Which orbitals give the best lower bound from a few operators: 2 electrons in 3 orbitals of acetylene beside the methyl cation, 1.90 Å apart

Acetylene beside the methyl cation, stacked in parallel 1.90 Å apart (atoms 1 to 4 are the first one's). Bond lengths in Å: C1–C2 1.19. We keep 2 electrons in 3 atom-centred combinations of RHF/cc-pVDZ orbitals, and freeze the other 20. They are 1 = p(C1), 2 = p(C2), 3 = p(C5).

Let a_p and b_p remove an up and a down electron from orbital p, and E_pq = a_p†a_q + b_p†b_q. Then H = Σ h_pq E_pq + ½ Σ (pq|rs) (E_pq E_rs − δ_qr E_ps) is defined by these rounded integrals, with h_pq = h_qp and (pq|rs) = (qp|rs) = (rs|pq). Any others are set to zero. That can drop small repulsion integrals, apart from their mean field, which we add to h. With that and the rounding, this H is only a model of the active space. Energies are in millihartree.
h11 = −981, h22 = −981, h33 = −904, h12 = −234, h13 = 153, h23 = 153
(11|11) = 662, (11|22) = 381, (11|33) = 313, (22|22) = 662, (22|33) = 313, (33|33) = 669
(12|12) = 13, (13|13) = 6, (23|23) = 6
(11|12) = 9, (11|13) = −2, (11|23) = −11, (22|12) = 9, (22|13) = −11, (22|23) = −2, (33|12) = 20, (33|13) = −3, (33|23) = −3
(12|13) = −4, (12|23) = −4, (13|23) = 3

E₀ is the lowest energy of this finite-basis H for 2 electrons with total spin 0. ⟨H⟩ is linear in the moments γ_pq = ⟨E_pq⟩ and Γ(pq|rs) = ⟨E_pq E_rs⟩ − δ_qr γ_ps, the spin-free one- and two-electron reduced density matrices (RDMs). As H is real, we can take the state to be real, with γ_pq = γ_qp and Γ(pq|rs) = Γ(rs|pq) = Γ(qp|sr). Minimizing ⟨H⟩ over all values of the moments that meet a chosen set of necessary conditions is a semidefinite program, and gives a lower bound (the variational 2-RDM method, or bootstrap).

Our operators are the excitations E_pq, the triplet excitations M_pq = √6 b_p†a_q, the singlet pairs S_pq = b_q a_p + b_p a_q, the triplet pairs T_pq = √6 a_q a_p, the hole pairs S† and T†, and c_p = √2 a_p and c†. The square roots only clear fractions. Averaging a state over all directions of its spin leaves γ and Γ unchanged, so we always do so, for trial states too. Then γ and Γ determine the averages of our operators' products. Normal ordering gives
⟨E_pq†E_rs⟩ = δ_pr γ_qs + Γ(qp|rs)
⟨M_pq†M_rs⟩ = 3δ_pr γ_qs − Γ(qp|rs) − 2Γ(qs|rp)
⟨S_pq†S_rs⟩ = Γ(pr|qs) + Γ(ps|qr)
For holes, add 2δ_pq w_rs + 2δ_rs w_pq − δ_ps w_rq − δ_rq w_ps to each Γ(pq|rs), where w = δ − γ.

The N-representability conditions that we impose are:
- Sum rules, two for the number of electrons and one for the total spin: R = Σ γ_pp − 2, R_pq = Σ_r Γ(pq|rr) − γ_pq and V_pq = Σ_r Γ(pr|rq) − γ_pq are zero.
- Box bounds: 0 ≤ γ_pp ≤ 2, 0 ≤ Γ(pp|qq) ≤ 4, and any other γ is within ±1 and Γ within ±2.
- ⟨A†A⟩ ≥ 0 for each single operator A above.
- The square O†O has ⟨O†O⟩ ≥ 0 for every real combination O of the operators in a chosen basis, so that their moment matrix ⟨A†B⟩ is positive semidefinite. It has a block for each type of operator, and the constant 1 counts as type E. Complete blocks give the P (S, T), Q (S†, T†) and G (E, M) conditions. With only two electrons, P alone would already be exact.

This H is small enough to diagonalize, so we do that first. To make a trial state, we take the main kets of the exact lowest state, and optimize and round their amplitudes. This trial state, which we don't normalize, gives an upper bound. In its kets, pq creates the singlet pair a_p†b_q† + a_q†b_p†, and pp creates a_p†b_p†.
ψ = 20|12⟩ − 17|13⟩ − 17|23⟩ + 16|11⟩ + 16|22⟩ + 10|33⟩
Its energy is U ≈ −2161.389, and its correlation energy, counted from the determinant of its most occupied natural orbitals, is 17.6. The orbitals hold 0.74, 0.74 and 0.53 electrons, each rounded separately. By the gap we mean U minus the lower bound, and by a gain or loss a rise or fall of the lower bound. We also solve with complete blocks beforehand, and use that bound and E₀ to judge our progress and decide when to stop.

We start with an empty basis. The bound is then −2872.

A complete block is the same condition in any orbitals, but a few operators are not, and nor are the box bounds. We add up to 16 operators in these orbitals, and then start again in localized orbitals that span the same space. To set that budget, we made a first run in each set of orbitals, not shown here. Each could go past 16 operators while its gap was still large, but had to stop once it had 28 or more. They added 15 and 11 respectively. We took the smallest number, but at least 16. At each step we look for single operators or small groups that would rule out the current minimizer, and shortlist them, mainly by cheap estimates that use ψ. We try each candidate by solving again, and keep the one that raises the bound most per operator. Those that we show or work through are picked afterwards: the winner, and a sample that favours large gains and violations. Choices are made before rounding, and ties or very near ties are broken arbitrarily. Gains, losses and computed bounds follow from the rounded gaps, so a very small gain or loss shows as zero. Moments, matrix entries, weights and other diagnostics are each rounded from unrounded values, so they can disagree in the last digits, or show as zero when small. Numbers are computed in floating point unless they are called proved. Proved bounds are rounded outwards, and the windows between them come from the printed numbers, as do percentages. By the minimizer we mean the optimal moments, taken near their analytic centre if they aren't unique.

The dual solution is a certificate: it writes ⟨H⟩ as the bound plus nonnegative terms, such as weighted squares. A term's slack is its value in ψ, so the slacks add up to the gap and show where the bound, or ψ, falls short. In a tight certificate, an operator's square can therefore have a large weight only if the operator nearly annihilates ψ. A certificate's split into squares isn't unique, so squares that we quote in different places can come from different splits. In tables, O combines the new operators, and perhaps some already in the basis, so that its square has a negative average at the minimizer.

Step 1. The gap is 711. We try 22 candidates, and show 7.
Terms with most slack, taking at most one from each block: 450(1 − γ12) has 124; 300(1 + γ13) has 117.
The off-diagonal moments that lower the minimizer's energy most, relative to ψ, are γ12 = 1 (0.72 in ψ; coefficient −468 in ⟨H⟩, counting every term with this moment), γ13 = −1 (−0.61 in ψ; coefficient 306 in ⟨H⟩), γ23 = −1 (−0.61 in ψ; coefficient 306 in ⟨H⟩) and Γ(12|33) = −2 (0.23 in ψ; coefficient 40 in ⟨H⟩).
add | O | ⟨O†O⟩ | in ψ | gain
M12, M13 | M12 + M13 | −18 | 0.1 | 50
S12†, S13†, S23† | S13† + S23† − 0.9 S12† | −24 | 2.5 | 166
T12†, T13† | T12† − 0.6 T13† | −2.5 | 0.19 | 2
T12†, T13†, T23† | T12† − 0.4 T13† + 0.4 T23† | −2.9 | 0.06 | 346
c1, c2, c3 | c3 + 0.4 c1 + 0.4 c2 | −1.0 | 0.02 | 346
c1, c3 | c3 + 0.6 c1 | −0.84 | 0.062 | 2
c1†, c2†, c3† | c1† + c2† − 0.7 c3† | −1.8 | 0.10 | 302
We keep T12†, T13† and T23†. To see why T13† and T23† go together, note that T13†|22⟩ = −T23†|12⟩. These kets have amplitudes 16 and 20 in ψ, so they cancel in T13† + 0.8 T23†. Its square averages to 0.15 in ψ, against 2.2 for T13† alone. The new certificate has T13† in the square of T13† + 0.64 T23† − 0.43 T12†, with weight 117, and its cross terms with T13† supply −450 of the coefficient −468 of γ12 in ⟨H⟩.

Step 2. The gap is 365. We try 22 candidates, and show 8.
Terms with most slack: 14(2 + Γ(12|33)) has 31; 14(2 + Γ(13|32)) has 31.
Off the diagonal, the energy is lowered most by Γ(12|33) = −2 (0.23 in ψ; coefficient 40 in ⟨H⟩), Γ(11|23) = 2 (−0.26 in ψ; coefficient −22 in ⟨H⟩), Γ(13|22) = 2 (−0.26 in ψ; coefficient −22 in ⟨H⟩) and Γ(12|12) = −2 (0.20 in ψ; coefficient 13 in ⟨H⟩).
add | O | ⟨O†O⟩ | in ψ | gain
M11, M31, M32 | M31 − M32 − 0.9 M11 | −33 | 1.7 | 122
M13, M22 | M13 + 0.9 M22 | −8.2 | 3.6 | 37
M21, M23 | M21 + M23 | −14 | 0.1 | 57
M22, M31, M32 | M31 − M32 + 0.9 M22 | −33 | 1.7 | 122
S11, S22, S33 | S11 + S22 + S33 | −24 | 2.7 | 50
S12, S13, S23 | S12 − S13 − S23 | −22 | 4.5 | 140
S13, S23 | S13 + S23 | −6.9 | 1.8 | 49
S12†, S13†, S23† | S12† − S13† − S23† | −24 | 2.7 | 152
We keep S12†, S13† and S23†.

Step 3. The gap is 212.8. We try 22 candidates, and show 11.
Terms with most slack: 13(2 + Γ(12|12)) has 29; 8.0(2 − Γ(12|13)) has 18; 8.0(2 − Γ(12|32)) has 18.
(a) The minimizer has Γ(13|23) = −2 (0.16 in ψ; coefficient 6 in ⟨H⟩), Γ(11|22) = 0.47, Γ(12|21) = 0.47 and Γ(33|33) = 0. For O = S33 + 0.9 S12,
⟨O†O⟩ = 2Γ(33|33) + 0.81[Γ(11|22) + Γ(12|21)] + 3.6Γ(13|23) = 0.00 + 0.76 − 7.20 = −6.44, against 1.2 in ψ.
Adding S12 and S33 would constrain Γ(13|23), whose box-bound term has slack 13. They gain 12.0.
(b) The minimizer has Γ(12|12) = −2 (0.20 in ψ; coefficient 13 in ⟨H⟩), Γ(13|13) = −2 (0.12 in ψ; coefficient 6 in ⟨H⟩), Γ(23|23) = −2 (0.12 in ψ; coefficient 6 in ⟨H⟩), γ11 = 0.74, γ22 = 0.74, γ33 = 0.53, Γ(11|11) = 0 and Γ(22|22) = 0. For O = S11† + S22† + 0.9 S33†,
⟨O†O⟩ = [4 − 4γ11 + 2Γ(11|11)] + [4 − 4γ22 + 2Γ(22|22)] + 0.81[4 − 4γ33 + 2Γ(33|33)] + 4Γ(12|12) + 3.6Γ(13|13) + 3.6Γ(23|23) = 1.04 + 1.04 + 1.52 − 8.00 − 7.20 − 7.20 = −18.80, against 6.3 in ψ.
Adding S11†, S22† and S33† would constrain Γ(12|12), Γ(12|13), Γ(12|32), Γ(13|23) and 4 more, whose box-bound terms have slack 29 + 18 + 18 + 13 + 33 = 111. They gain 108.2, and separately they gain 13.3, 13.3 and 16.4.
(c) The minimizer has Γ(13|33) = 1.37 (−0.13 in ψ; coefficient −6 in ⟨H⟩) and Γ(23|33) = 1.37 (−0.13 in ψ; coefficient −6 in ⟨H⟩). For A = S33†, B = S13† and C = S23†,
⟨A†A⟩ = 4 − 4γ33 + 2Γ(33|33) = 1.89
⟨A†B⟩ = −2γ13 + 2Γ(13|33) = 3.99, ⟨B†B⟩ = 2 − γ11 − γ33 + Γ(11|33) + Γ(13|31) = 1.26
⟨A†C⟩ = −2γ23 + 2Γ(23|33) = 3.99, ⟨B†C⟩ = −γ12 + Γ(12|33) + Γ(13|32) = −0.72, ⟨C†C⟩ = 2 − γ22 − γ33 + Γ(22|33) + Γ(23|32) = 1.26
So O = A − 0.8B − 0.8C has ⟨O†O⟩ = −10, against 0.2 in ψ.
Adding S33† would constrain Γ(13|23), whose box-bound term has slack 13. It gains 16.4.
Gains from other candidates: E12, E23 and E31 → 32.2; M11, M12 and M31 → 16.0; M12 and M31 → 13.2; M31 and M33 → 2.9; S11 and S22 → 26.0; S11, S22 and S33 → 50.0; S11† → 13.3; S22† → 13.3.
We keep S11†, S22† and S33†. Note that S13†|23⟩ = −0.5 S33†|12⟩. These kets have amplitudes −17 and 20 in ψ, so they cancel in S13† − 0.42 S33†. Its square averages to 0.75 in ψ, against 1.2 for S13† alone. The new certificate has S33† in the square of S13† + S23† − 0.88 S33† − 0.03 S11† + …, with weight 55, and its cross terms with S33† supply 193 of the coefficient 306 of γ13 in ⟨H⟩.

Step 4. The gap is 104.6. We try 22 candidates, and show 12.
Slack in each block or other part of the certificate, leaving out any that rounds to zero: box bounds 34, single operators 36, S† 34, T† 1.
(a) The minimizer has Γ(13|23) = 0.81 (0.16 in ψ; coefficient 6 in ⟨H⟩) and Γ(13|13) = −0.45 (0.12 in ψ; coefficient 6 in ⟨H⟩). For A = S33, B = S12, C = S11 and D = S22,
⟨A†A⟩ = 2Γ(33|33) = 0
⟨A†B⟩ = 2Γ(13|23) = 1.63, ⟨B†B⟩ = Γ(11|22) + Γ(12|21) = 0.91
⟨A†C⟩ = 2Γ(13|13) = −0.90, ⟨B†C⟩ = 2Γ(11|12) = 0.65, ⟨C†C⟩ = 2Γ(11|11) = 0
⟨A†D⟩ = 2Γ(23|23) = −0.90, ⟨B†D⟩ = 2Γ(12|22) = 0.65, ⟨C†D⟩ = 2Γ(12|12) = −0.20, ⟨D†D⟩ = 2Γ(22|22) = 0
So O = A − 0.8B + 0.6C + 0.6D has ⟨O†O⟩ = −5.6, against 0.27 in ψ.
Adding S11, S12, S22 and S33 gains 84.5.
(b) The minimizer has Γ(13|23) = 0.81 (0.16 in ψ; coefficient 6 in ⟨H⟩) and Γ(12|32) = −0.58 (−0.21 in ψ; coefficient −8 in ⟨H⟩). For A = M23, B = M12 and C = M31,
⟨A†A⟩ = 3γ33 − 2Γ(22|33) − Γ(23|32) = 0.82
⟨A†B⟩ = −3Γ(12|32) = 1.75, ⟨B†B⟩ = 3γ22 − 2Γ(11|22) − Γ(12|21) = 0.82
⟨A†C⟩ = −3Γ(13|23) = −2.44, ⟨B†C⟩ = −3Γ(12|13) = 1.75, ⟨C†C⟩ = 3γ11 − 2Γ(11|33) − Γ(13|31) = 1.36
So O = A − 0.9B + 0.9C has ⟨O†O⟩ = −7.8, against 0.17 in ψ.
Adding M12, M23 and M31 gains 34.3.
Gains from other candidates: E22, E23, E31 and E32 → 22.3; M12, M13, M31 and M32 → 47.1; M13, M21 and M32 → 34.3; M21 and M32 → 10.6; S11, S12 and S33 → 46.3; S11 and S23 → 33.5; S11 and S33 → 10.9; S12, S22 and S33 → 46.3; S12 and S33 → 35.9; S22 and S33 → 10.9.
We keep S11, S12, S22 and S33. The operator S12 − S22 takes an electron from the antibonding combination of p(C1) and p(C2), φ1 − φ2 (where φ_p is orbital p), which holds only 0.012 electrons. So its square averages to only 0.025 in ψ, against 0.62 for S12 alone. The new certificate has S12 in the square of S12 − 0.8 S11 − 0.8 S22 − 0.25 S33, with weight 55.

Steps 5 and 6, showing only what we keep:
step | gap | add | O | ⟨O†O⟩ | in ψ | gain
5 | 20.12 | S13 | S11 + 0.8 S13 | −0.56 | 0.009 | 16.56
6 | 3.56 | S23 | S11 + 0.9 S23 | −0.080 | 0.0008 | 3.51

With 15 operators added, the bound is −2161.437 and the gap is 0.048. We stop here, because little is left to gain in this way.

For a proof in whole numbers, we take the conditions that we chose, and leave out operators or split blocks wherever that loses little. We then search for whole numbers near their sum-of-squares certificate for 20⟨H⟩, by lattice reduction and simulated annealing, having found nothing good enough for 10⟨H⟩. Each Gram matrix Z below is given by its lower triangle. It is positive semidefinite, since in Gaussian elimination every pivot is positive, and so Σ Z_AB ⟨A†B⟩ ≥ 0.

S23: 5955
S13: −2110 5954
S12: 1380 1380 5935
S33: 1500 1500 30 5112
S11: −40 1510 −2250 30 4307
S22: 1510 −40 −2250 30 65 4307
Pivots: 5955, 5206, 4944, 3720, 1972, 0.85

Sum rules: −21615 R + 842 R11 + 5020 R12 − 3200 R13 + 843 R22 − 3200 R23 − 538 R33 − 2837 V11 + 4340 V12 − 2920 V13 − 2838 V22 − 2920 V23 − 2997 V33
Subtract the averages of all these from 20⟨H⟩. For example, these coefficients of 20⟨H⟩ split as follows:
γ12: −9360 = −9360 (sum rules)
γ13: 6120 = 6120 (sum rules)
γ23: 6120 = 6120 (sum rules)
Γ(11|12): 360 = −9000 (S) + 9360 (sum rules)
Γ(11|23): −440 = 2760 (S) − 3200 (sum rules)
Γ(12|33): 800 = −4220 (S) + 5020 (sum rules)
Γ(13|22): −440 = 2760 (S) − 3200 (sum rules)
The remainder is −43230 + Γ(11|11) + 2Γ(11|33) + Γ(22|22) + Γ(33|33), which by the box bounds is at least −43230.
So E₀ ≥ −43230/20. The computed bound was −2161.437, so this shorter proof gives up 0.063.

With the trial state, we have proved −2161.500 ≤ E₀ ≤ −2161.389, a window of 0.111, or 0.63% of ψ's correlation energy. Our earlier diagonalization gave E₀ ≈ −2161.437, so the lower bound is off by 0.063 and the upper by 0.048.

Now take localized orbitals. In terms of the first set of orbitals χ, they are:
1 = p(C1) + p(C2) − p(C5) ≈ 0.61χ1 + 0.61χ2 − 0.50χ3
2 = p(C1) + p(C2) + p(C5) ≈ 0.36χ1 + 0.36χ2 + 0.86χ3
3 = π*(C1–C2) ≈ 0.71χ1 − 0.71χ2
The integrals are rounded afresh, so E₀ may change a little:
h11 = −1324, h22 = −795, h33 = −747, h12 = −28
(11|11) = 504, (11|22) = 427, (11|33) = 457, (22|22) = 528, (22|33) = 346, (33|33) = 517
(12|12) = 103, (13|13) = 100, (23|23) = 43
(11|12) = 28, (22|12) = −89, (33|12) = 92
(13|23) = 63

As before, we first diagonalize H, solve with complete blocks, and make a trial state:
ψ = 100|11⟩ − 9|22⟩ − 8|33⟩
Its energy is U ≈ −2161.435, and its correlation energy, counted from its first ket, is 17.4. The orbitals hold 1.97, 0.02 and 0.01 electrons.

With the same starting basis, the bound is −3864.

Step 1. The gap is 1703. We try 22 candidates, and show 6.
Terms with most slack: 234(2 − Γ(12|22)) has 468; 127(2 + Γ(12|33)) has 254; 127(2 + Γ(13|32)) has 254.
Off the diagonal, the energy is lowered most by Γ(12|33) = −2 (0.00 in ψ; coefficient 184 in ⟨H⟩), Γ(12|22) = 2 (0.00 in ψ; coefficient −178 in ⟨H⟩) and Γ(13|23) = −2 (0.00 in ψ; coefficient 126 in ⟨H⟩).
add | O | ⟨O†O⟩ | in ψ | gain
E12, E22 | E12 − E22 | −4.0 | 0.05 | 468
M12, M22, M33 | M12 + 0.7 M22 − 0.7 M33 | −17 | <0.1 | 976
M13, M32 | M13 − M32 | −12 | 0.1 | 252
M23, M32 | M23 − M32 | −12 | 0.2 | 86
S13, S23 | S13 + S23 | −8.0 | 0 | 508
S12†, S33† | S12† + 0.6 S33† | −3.4 | 1.4 | 238
We keep M12, M22 and M33. Since M12 takes an electron from the nearly empty orbital 2, it nearly annihilates ψ, and its square averages to only 0.048 there. The new certificate has M12 in the square of M12 − 0.57 M33 + 0.52 M22, with weight 74, and its cross terms with M12 supply 85 of the coefficient 184 of Γ(12|33) in ⟨H⟩.

Step 2. The gap is 727. We try 22 candidates.
Terms with most slack: 126(2 + Γ(13|23)) has 252; 103(2 + Γ(12|12)) has 188.
Off the diagonal, the energy is lowered most by Γ(13|23) = −2 (0.00 in ψ; coefficient 126 in ⟨H⟩), Γ(12|12) = −2 (−0.18 in ψ; coefficient 103 in ⟨H⟩) and Γ(13|13) = −2 (−0.16 in ψ; coefficient 100 in ⟨H⟩).
As a check, we then solve for each operator not yet in block M, with these gains: M11 → 0; M13 → 0; M21 → 196; M23 → 0; M31 → 0; M32 → 0.
The best of these is also the best of our candidates. We keep M21. Note that M12|22⟩ = −M21|11⟩. These kets have amplitudes −9 and 100 in ψ, so they cancel in M12 − 0.09 M21. Its square averages to 0 in ψ, against 0.048 for M12 alone. The new certificate has M21 in the square of M12 − 0.41 M33 − 0.1 M21, with weight 174, and its cross terms with M21 supply all of the coefficient 103 of Γ(12|12) in ⟨H⟩.

Step 3. The gap is 531. We try 22 candidates, and show 6.
Off the diagonal, the energy is lowered most by Γ(13|23) = −2 (0.00 in ψ; coefficient 126 in ⟨H⟩), Γ(13|13) = −2 (−0.16 in ψ; coefficient 100 in ⟨H⟩) and Γ(23|23) = −2 (0.01 in ψ; coefficient 43 in ⟨H⟩).
add | O | ⟨O†O⟩ | in ψ | gain
E13, E31, E32 | E13 + 0.8 E32 + 0.5 E31 | −4.7 | 0.36 | 436
M13, M32 | M13 − M32 | −12 | 0.1 | 252
M23, M32 | M23 − M32 | −12 | 0.2 | 86
S12, S33 | S12 + S33 | −8.0 | 0.03 | 252
S22, S33 | S22 + S33 | −8.0 | 0.11 | 86
S11†, S12†, S33† | S11† + S12† + S33† | −12 | 3.4 | 416
We keep E13, E31 and E32. Note that E13|33⟩ = E31|11⟩. These kets have amplitudes −8 and 100 in ψ, so they cancel in E13 + 0.08 E31. Its square averages to 0 in ψ, against 0.013 for E13 alone. The new certificate has E31 in the square of E13 + 0.21 E32 + 0.17 E31, with weight 302, and its cross terms with E31 supply all of the coefficient 100 of Γ(13|13) in ⟨H⟩.

Step 4. The gap is 95.1. We try 13 candidates, and show 6.
Slack by part: box bounds 88, single operators 2, E 5.
(a) The minimizer has Γ(23|23) = −2 (0.01 in ψ; coefficient 43 in ⟨H⟩), γ22 = 0.02, γ33 = 0.03 and Γ(23|32) = 0.00. For O = E23 + E32,
⟨O†O⟩ = [γ33 + Γ(23|32)] + [γ22 + Γ(23|32)] + 2Γ(23|23) = 0.03 + 0.02 − 4.00 = −3.95, against 0.06 in ψ.
Adding E23 would constrain Γ(23|23), whose box-bound term has slack 87. It gains 85.6.
(b) The minimizer has Γ(22|22) = 0.02 and Γ(33|33) = 0. For O = S22 + S33,
⟨O†O⟩ = 2Γ(22|22) + 2Γ(33|33) + 4Γ(23|23) = 0.04 + 0.00 − 8.00 = −7.96, against 0.11 in ψ.
Adding S22 and S33 would constrain Γ(23|23), whose box-bound term has slack 87. They gain 86.0.
(c) The minimizer has γ11 = 1.95, Γ(11|11) = 1.93, Γ(12|12) = −0.21 and Γ(13|13) = −0.31. For O = S11† + 0.8 S22† + 0.8 S33†,
⟨O†O⟩ = [4 − 4γ11 + 2Γ(11|11)] + 0.64[4 − 4γ22 + 2Γ(22|22)] + 0.64[4 − 4γ33 + 2Γ(33|33)] + 3.2Γ(12|12) + 3.2Γ(13|13) + 2.56Γ(23|23) = 0.06 + 2.53 + 2.48 − 0.67 − 0.99 − 5.12 = −1.71, against 4.1 in ψ.
Adding S11†, S22† and S33† would constrain Γ(23|23), whose box-bound term has slack 87. They gain 26.5.
Gains from other candidates: M13 and M31 → 1.3; M23 and M32 → 85.0; S12†, S22† and S33† → 1.7.
We keep E23. Since E23 takes an electron from the nearly empty π*(C1–C2), it nearly annihilates ψ, and its square averages to only 0.013 there. The new certificate has E23 in the square of E13 + 0.35 E23 + 0.33 E32 + 0.17 E31, with weight 188, and its cross terms with E23 supply all of the coefficient 43 of Γ(23|23) in ⟨H⟩.

If a square averages to −v at the minimizer, forcing it up to zero should raise the bound by about kv²/2, where k is its stiffness. A new operator often gains more than that, since it allows other squares too. One extra solve gives the stiffness of every square: 1/k = gᵀ(∇²Φ)⁻¹g, where g is the gradient of that average with respect to the independent moments, and Φ = −μ Σ log det is the interior-point solver's barrier, summed over the blocks and scalar inequalities, at the central path's point with μ = gap/200. These estimates can be a poor guide, so we leave them out at steps where box bounds account for much of the gap, and out of a step's table, or its set of worked examples, if that has an estimate far above the gap.

Step 5. The gap is 9.50. We try 14 candidates, and show 10.
Terms with most slack: the square of E13 + 0.26 E23 + 0.22 E32 + 0.17 E31 with weight 286 has 5.3; the square of S33 with weight 71 has 1.8.
(a) The minimizer has Γ(13|13) = −0.31 (−0.16 in ψ; coefficient 100 in ⟨H⟩), γ11 = 1.95, γ33 = 0.029, Γ(11|33) = 0.021 and Γ(13|31) = 0.02. For O = M13 − 0.2 M31,
⟨O†O⟩ = [3γ33 − 2Γ(11|33) − Γ(13|31)] + 0.04[3γ11 − 2Γ(11|33) − Γ(13|31)] + 1.2Γ(13|13) = 0.025 + 0.232 − 0.372 = −0.115, against 0.085 in ψ.
Adding M13 and M31 would give the enlarged matrix the lowest eigenvalue −0.13, whose eigenvector's square has stiffness 220, which suggests a gain of 1.9. They gain 2.30, though neither helps alone.
(b) The minimizer has Γ(11|11) = 1.93 and Γ(33|33) = 0. For O = S33 + 0.2 S11,
⟨O†O⟩ = 2Γ(33|33) + 0.08Γ(11|11) + 0.8Γ(13|13) = 0.000 + 0.154 − 0.248 = −0.094, against 0.057 in ψ.
Adding S11 and S33 would give eigenvalue −0.10 and stiffness 860, so we expect 4.3. They gain 7.99.
Gains from other candidates: the constant, E12 and E21 → 0.35; E11, E12 and E21 → 0.34; S11 and S22 → 0.35; S11, S22 and S33 → 9.38; S12 and S22 → 0.43; S12 and S33 → 0.60; S11†, S22† and S33† → 1.83; S11† and S33† → 0.22.
We keep S11 and S33. Note that S33|33⟩ = S11|11⟩. These kets have amplitudes −8 and 100 in ψ, so they cancel in S33 + 0.08 S11. Its square averages to 0 in ψ, against 0.025 for S33 alone. The new certificate has S11 in the square of S33 + 0.09 S11, with weight 199, and its cross terms with S11 supply 69 of the coefficient 100 of Γ(13|13) in ⟨H⟩.

Step 6. The gap is 1.511. We try 2 candidates, and show 1.
Slack by part: E 1.25, M 0.22, S 0.04.
The minimizer has Γ(23|23) = −0.017 (0.014 in ψ; coefficient 43 in ⟨H⟩), Γ(11|11) = 1.96, Γ(12|12) = −0.20, Γ(13|13) = −0.17, Γ(22|22) = 0.020 and Γ(33|33) = 0.015. For O = S22 + S33 + 0.2 S11,
⟨O†O⟩ = 2Γ(22|22) + 2Γ(33|33) + 0.08Γ(11|11) + 4Γ(23|23) + 0.8Γ(12|12) + 0.8Γ(13|13) = 0.040 + 0.030 + 0.157 − 0.068 − 0.160 − 0.136 = −0.137, against 0.004 in ψ.
Adding S22 would give eigenvalue −0.067 and stiffness 980, so we expect 2.2, except that a gain can't exceed the gap. It gains 1.387.
We keep S22.

With 11 operators added, the bound is −2161.559 and the gap is 0.124. We stop here, because little is left to gain in this way.

For a proof in whole numbers, we take the conditions that we chose, and leave out operators or split blocks wherever that loses little. We then search for whole numbers near their sum-of-squares certificate for 20⟨H⟩, by lattice reduction and simulated annealing. Each Gram matrix Z below is given by its lower triangle. It is positive semidefinite, since in Gaussian elimination every pivot is positive, and so Σ Z_AB ⟨A†B⟩ ≥ 0.

E13: 2174
E23: −1381 894
E32: 1374 −886 887
E31: 180 −114 114 15
Pivots: 2174, 17, 8.2, 0.06

M22: 3469
M33: 1682 2543
M12: 818 −1418 2129
M21: −38 149 −188 17
Pivots: 3469, 1727, 30, 0.02

S33: 4389
S22: 658 1861
S11: 410 233 55
Pivots: 4389, 1762, 0.004

Sum rules: −21616 R + 5825 R11 + 1142 R12 + 6864 R22 + 3315 R33 − 895 V11 − 22 V12 + 5101 V22 + 706 V33
Subtract the averages of all these from 20⟨H⟩. For example, these coefficients of 20⟨H⟩ split as follows:
γ12: −1120 = 228 (E) − 228 (M) − 1120 (sum rules)
Γ(11|12): 1120 = 1120 (sum rules)
Γ(12|12): 2060 = 1128 (M) + 932 (S)
Γ(13|13): 2000 = 360 (E) + 1640 (S)
Γ(23|23): 860 = −1772 (E) + 2632 (S)
The remainder is −43232 + 143Γ(11|22) + 105Γ(22|33), which by the box bounds is at least −43232.
So E₀ ≥ −43232/20. The computed bound was −2161.559, so this shorter proof gives up 0.041.

With the trial state, we have proved −2161.600 ≤ E₀ ≤ −2161.434, a window of 0.166, or 1.0% of ψ's correlation energy. Our earlier diagonalization gave E₀ ≈ −2161.546, so the lower bound is off by 0.054 and the upper by 0.112.

Each set of orbitals has its own trial state, and complete blocks would leave them gaps of 0.048 and 0.111. So to compare them, we give how far each gap is above that:
operators added, at most | atom-centred orbitals | localized orbitals
0 | 711 | 1703
3 | 365 | 727
6 | 212.8 | 531
9 | 104.6 | 9.39
12 | 104.6 | 0.013
15 | 0.000 | 0.013
The search in localized orbitals stopped at 11 operators, so its column can't improve beyond that.